Bounds on ground-state correlations in the attractive Hubbard model on the sawtooth chain at n = 1

Spin-½ electrons move on an infinite one-dimensional lattice with sites A and B in each cell. Each cell's bonds, with the far end's cell offset in brackets, are of two types:
  α (base): A–A(1), with t = 1
  β (teeth): A–B, B–A(1), with t = 2
Coordination numbers are 4 for A, and 2 for B.

  H = −Σ_bonds t T_ij + Σ_sites U d_i,

with T_ij = Σ_σ (c†_iσ c_jσ + h.c.), n_i = n_i↑ + n_i↓ and d_i = n_i↑ n_i↓. Here U = −6. There is n = 1 electron per site, and e is the ground-state energy per site. What can be proved about ⟨d(B0)⟩ and ⟨S(A0)·S(A1)⟩, with S_i the spin at i, and about other local means, in any ground state averaged over the translations and point symmetries of H? Sites are named by position, so B1 is site B of cell 1.

Bounds and proved ranges are rounded outwards (lower ends down, upper ends up). Percentages and ratios come from the printed numbers.

Averaging also over spin rotations changes none of the means bounded here. The state's expectation values (moments) have the given density, and obey four more kinds of constraint. Minimizing and maximizing a mean over all symmetric moments that do so is a semidefinite program, whose dual certifies the range.

Positivity: ⟨O†O⟩ ≥ 0 for every O on one bond, and for all linear combinations of the following. Operators are taken from windows: those of radius 0 to 4, counted in bonds, around the site B0 hold 1, 3, 7, 11 and 15 sites. The largest supplies c_i; b_i. That of radius 1 supplies S_i; {n_i, n_i²}; c_i c_i; c†_i c_j; c_i c_j; ñ_i c_j; S_i c_j; c†_i c_j c_j; S_i S_j; c†_i c_j c_k; S_i b_j; ñ_i ñ_j c_k. Here a pair i, j is a bond; a triple i, j, k is any three connected sites; ñ_i = n_i − 1; b_iσ = (2n_i,−σ − 1)c_iσ. Adjoints and all spin components are included. Positivity is also imposed for all O on the sites A0 B0 A1, B0 A1 B1, A0 A1 B1 and A0 A1 A2. These involve 624 moments and give e ≥ −4.5771.

Energy: a ground state lies below every trial state. Uncorrelated sites, filled at random so as to minimize just the on-site terms, have energy −3. A Hartree–Fock state with no appreciable local spins and about equal densities on equivalent sites gives e ≤ −4.3589. Matrix-product states of bond dimension 16 and 40 give e ≤ −4.5489 and −4.5490. So the moments' energy is held below −4.5490.

Stationarity: ⟨[H, O]⟩ = 0 for every number-conserving O. A search among O of low degree gave 35 independent equations with no new moments, raising the bound to −4.5746. Of four simple examples, the three most violated without stationarity follow. We write P_ij = c†_i↑ c†_i↓ c_j↓ c_j↑ + h.c., X_ij = Σ_σ (c†_iσ c_jσ + h.c.) n_i,−σ, Y_ij = Σ_σ (c†_iσ c_jσ + h.c.)(n_i,−σ − n_j,−σ)², S_ij = ½ c†_i σ c_j + h.c. (σ being the Pauli matrices) and R_kij = c†_k↑ c†_k↓ (c_i↓ c_j↑ + c_j↓ c_i↑) + h.c.
O = Σ_σ n_i,−σ c†_iσ c_jσ − h.c., with i = B1, j = A1, gives after merging equivalent terms
  8⟨d(B1)⟩ − 2⟨n(A1) n(B1)⟩ + 8⟨S(A1)·S(B1)⟩ + 4⟨P(A1,B1)⟩ + 3⟨X(A1,B1)⟩ − 2⟨X(B1,A1)⟩ − 3⟨Y(A1,B1)⟩ + ⟨X(B1,A0)⟩ + 2⟨X(B0,B1)⟩ − ⟨n(B1) T(A1,A2)⟩ + 4⟨S(B1)·S(A1,A2)⟩ + 2⟨R(B1,A1,A2)⟩ = 0.
From the best trial state's unrounded means these terms are about 4.18864, −1.28430, −0.66136, 1.33616, 1.17882, −1.33438, −2.55474, −0.13811, −0.53710, −0.21198, −0.69380 and 0.71214, with sum −0.00001. Without stationarity, the moments found at the lowest and highest ⟨d(B0)⟩ make it −0.48 and 0.71.
O = Σ_σ c†_iσ c_jσ − h.c., with i = B1, j = A1, gives after merging equivalent terms
  −4⟨n(A1)⟩ + 4⟨n(B1)⟩ + ⟨T(A1,B1)⟩ + 6⟨X(A1,B1)⟩ − 6⟨X(B1,A1)⟩ − 2⟨T(A1,A2)⟩ + ⟨T(A0,B1)⟩ + 2⟨T(B0,B1)⟩ = 0.
From the best trial state's unrounded means these terms are about −2.7222, 5.2778, 1.0825, 2.3576, −4.0031, −0.9457, −0.2131 and −0.8338, which cancel to four decimals. Without stationarity, the moments found at the lowest and highest ⟨d(B0)⟩ make it −0.49 and 0.71.
O = Σ_σ n_i,−σ c†_iσ c_jσ − h.c., with i = A1, j = B1, gives after merging equivalent terms
  8⟨d(A1)⟩ − 2⟨n(A1) n(B1)⟩ + 8⟨S(A1)·S(B1)⟩ + 4⟨P(A1,B1)⟩ − 3⟨X(A1,B1)⟩ + 3⟨X(B1,A1)⟩ − 3⟨Y(A1,B1)⟩ + 2⟨X(A1,A2)⟩ − 0.5⟨n(A1) T(B1,A2)⟩ + 2⟨S(A1)·S(B1,A2)⟩ + ⟨R(A1,B1,A2)⟩ − 0.5⟨n(A1) T(A0,B1)⟩ + 2⟨S(A1)·S(A0,B1)⟩ + ⟨R(A1,A0,B1)⟩ − ⟨n(A1) T(B0,B1)⟩ + 4⟨S(A1)·S(B0,B1)⟩ + 2⟨R(A1,B0,B1)⟩ = 0.
Without stationarity, the moments found at the lowest and highest ⟨d(B0)⟩ make it 0.14 and −0.07.

Stability: the state is a ground state of H − μN for some chemical potential μ, so ⟨O†[H − μN, O]⟩ ≥ 0. This is imposed for linear combinations of one-site operators from the window of radius 1. Since μ is unknown, they have to conserve N. For Hermitian O it is the sum rule ⟨[O, [H, O]]⟩ ≥ 0:
  O = d(B0) gives 4⟨X(B0,A0)⟩ ≥ 0;
  O = n(B0) gives 4⟨T(A0,B0)⟩ ≥ 0.

The table has the proved ranges as constraints are added, and then as some are weakened again.
constraints | ⟨d(B0)⟩ | ⟨S(A0)·S(A1)⟩ | seconds
single bonds and energy | 0.000 to 0.910 | −0.6037 to 0.1761 | <0.1
positivity and energy | 0.368 to 0.601 | −0.0596 to 0.0013 | 2
+ stationarity | 0.415 to 0.549 | −0.0421 to −0.0081 | 2
+ stability | 0.415 to 0.549 | −0.0421 to −0.0081 | 2
all four, with the mean-field ceiling −4.3589 | 0.208 to 0.610 | −0.1020 to 0.0226 | 2
no energy ceiling | 0.000 to 0.695 | −0.4533 to 0.2500 | 2
no energy ceiling and no stability | 0.000 to 0.703 | −0.4683 to 0.2500 | 2
For ⟨d(B0)⟩, stationarity narrows the range by 42%. With no ceiling it is 5.2 times as wide. For ⟨S(A0)·S(A1)⟩, stationarity narrows the range by 44%. With no ceiling it is 21 times as wide.

With all constraints, the proved ranges are these, beside uncertified values.
mean | bonds apart | proved range | best trial state | mean field
⟨n(B0)⟩ | 0 | 1.093 to 1.360 | 1.319 | 1.533
⟨n(A0)⟩ | 0 | 0.640 to 0.907 | 0.681 | 0.467
⟨d(B0)⟩ | 0 | 0.415 to 0.549 | 0.524 | 0.588
⟨d(A0)⟩ | 0 | 0.172 to 0.318 | 0.192 | 0.054
⟨T(A0,B0)⟩ | 1 | 1.036 to 1.128 | 1.083 | 1.110
⟨T(A0,A1)⟩ | 1 | 0.298 to 0.550 | 0.473 | 0.425
⟨S(A0)·S(A1)⟩ | 1 | −0.0421 to −0.0081 | −0.0215 | −0.0169
⟨S(A0)·S(B0)⟩ | 1 | −0.092 to −0.077 | −0.083 | −0.115
⟨n(A0) n(A1)⟩ | 1 | 0.327 to 0.950 | 0.435 | 0.195
⟨n(A0) n(B0)⟩ | 1 | 0.552 to 0.729 | 0.642 | 0.561
⟨P(A0,B0)⟩ | 1 | 0.263 to 0.421 | 0.334 | 0.154
⟨P(A0,A1)⟩ | 1 | 0.020 to 0.215 | 0.098 | 0.023

The sign of the spin correlation is antiferromagnetic for ⟨S(A0)·S(A1)⟩ and ⟨S(A0)·S(B0)⟩. The ranges prove, for instance, ⟨n(B0)⟩ > ⟨n(A0)⟩, ⟨d(B0)⟩ > ⟨d(A0)⟩, ⟨T(A0,B0)⟩ > ⟨T(A0,A1)⟩ and ⟨S(A0)·S(A1)⟩ > ⟨S(A0)·S(B0)⟩. They exclude the mean-field value of 7 of these means. The energy itself is known to 1.7% of the 1.5490 gained over the uncorrelated sites: −4.5746 ≤ e ≤ −4.5490.